Three electrons on a sphere around a monopole

Three electrons move on a continuous sphere of radius R = 3 bohr, pierced evenly by five flux quanta (all Landau levels, no Zeeman term). In units of R and ħ²/mR², and with kinetic momenta π, H = Σ½πᵢ² + ΣV over three pairs, with V = 3/r along the chord r. E is the lowest level with S = 1/2, L = 9/2.

Bounds are rounded outwards (lower ones down, upper ones up). Gaps come from the printed numbers.

Shells l = 5/2, 7/2, 9/2, 11/2, … have energies 1.25, 4.75, 9.25, 14.75, … This symmetry first occurs in the configuration (5/2)³, and has 1, 5, 6, 6, 2, 12, 5, … multiplets at kinetic energies 3.75, 7.25, 10.75, 11.75, 14.25, 15.25, 17.25, … So r ≤ 2 gives E ≥ 3.75 + 3 × 1.5 = 8.25.

In Legendre polynomials 1/r = ΣPₖ and r = 4/3 − (4/5)P₁ − (4/21)P₂ − (4/45)P₃ − (4/77)P₄ − … By exchange symmetry and angular momentum J, that state and the first of some other symmetries have these numbers of pairs.
pair | J | ⟨1/r⟩ = ⟨P₀⟩ + ⟨P₁⟩ + … | ⟨r⟩ | S = 1/2, L = 9/2 | S = 3/2, L = 9/2 | S = 1/2, L = 11/2 | S = 3/2, L = 5/2
(5/2)², antisymmetric | 0 | 1 − 5/7 + 5/14 − 5/42 + 1/42 + … = 6/11 | 24/13 | 0 | 0 | 0 | 2/3
(5/2)², antisymmetric | 2 | 1 − 23/49 + 1/28 + 29/588 − 1/84 + … = 325/539 | 1700/1001 | 33/28 | 9/14 | 0 | 5/6
(5/2)², antisymmetric | 4 | 1 + 5/49 − 5/28 − 95/1764 − 1/252 + … = 4199/4851 | 1292/1001 | 9/28 | 33/14 | 3/2 | 3/2
(5/2)², symmetric | 3 | 1 − 11/49 − 29/196 + 79/1764 + 19/1764 + … = 1105/1617 | 1.5366 | 5/12 | 0 | 13/18 | 0
(5/2)², symmetric | 5 | 1 + 25/49 + 25/196 + 25/1764 + 1/1764 + … = 4199/2541 | 0.89959 | 13/12 | 0 | 7/9 | 0
For S = 1/2, L = 9/2, first order is 3.75 + 3 × (0.7106 + 0.2782 + 0.2847 + 1.7902), so E ≤ 12.942. Bazley's V ≥ Π(ΠV⁻¹Π)⁻¹Π, with Π projecting on this configuration, puts 1/⟨r⟩ for ⟨1/r⟩, giving 3.75 + 3 × (0.6940 + 0.2490 + 0.2712 + 1.2043) ≈ 11.006, but the untouched levels start at 7.25, so only that much is proved.

Projecting V + c on all products under a kinetic cut leaves the others above cut − 3c. For example 1/(V + 9.7) ≈ 0.0811 − 0.0138P₁ − 0.00977P₂ − 0.00735P₃ − … Against Rayleigh–Ritz there, relative to the Coulomb shift 7.68:
cut | multiplets | c | lower | upper | gap | time
10.75 | 6 | 0 | 10.750 | 11.767 | 13% | 30 ms
15.25 | 20 | 1.2 | 11.335 | 11.494 | 2.1% | 50 ms
20.75 | 51 | 3.1 | 11.373 | 11.453 | 1.0% | 0.15 s
28.75 | 107 | 5.7 | 11.387 | 11.441 | 0.70% | 0.38 s
40.75 | 236 | 9.7 | 11.397 | 11.433 | 0.47% | 2.5 s
At the last cut c = 0 would give 11.381. Altogether 11.397 ≤ E ≤ 11.433. In the trial state's main configurations, the projected (and trial) state has weight 0.822 (0.807) in (5/2)³, 0.150 (0.162) in (5/2)²(7/2), 0.020 (0.022) in (5/2)(7/2)², 0.005 (0.005) in (5/2)²(9/2) and 0.002 (0.002) in (5/2)(7/2)(9/2), and its pairs average P₁ ≈ −0.168 (−0.171), P₂ ≈ −0.022 (−0.026) and P₃ ≈ −0.041 (−0.044).

The same method encloses those other symmetries' lowest levels.
symmetry | first in | first order | lowest level | against E
S = 3/2, L = 9/2 | (5/2)³ | 3.75 + 3 × (0.3876 + 2.0403) ≈ 11.034 | [10.6414, 10.6449] | 0.7521 to 0.7916 below
S = 1/2, L = 11/2 | (5/2)³ | 3.75 + 3 × (1.2984 + 0.4935 + 1.2853) ≈ 12.982 | [11.506, 11.533] | 0.073 to 0.136 above
S = 3/2, L = 5/2 | (5/2)³ | 3.75 + 3 × (0.3636 + 0.5025 + 1.2984) ≈ 10.244 | [10.0480, 10.0507] | 1.3463 to 1.3850 below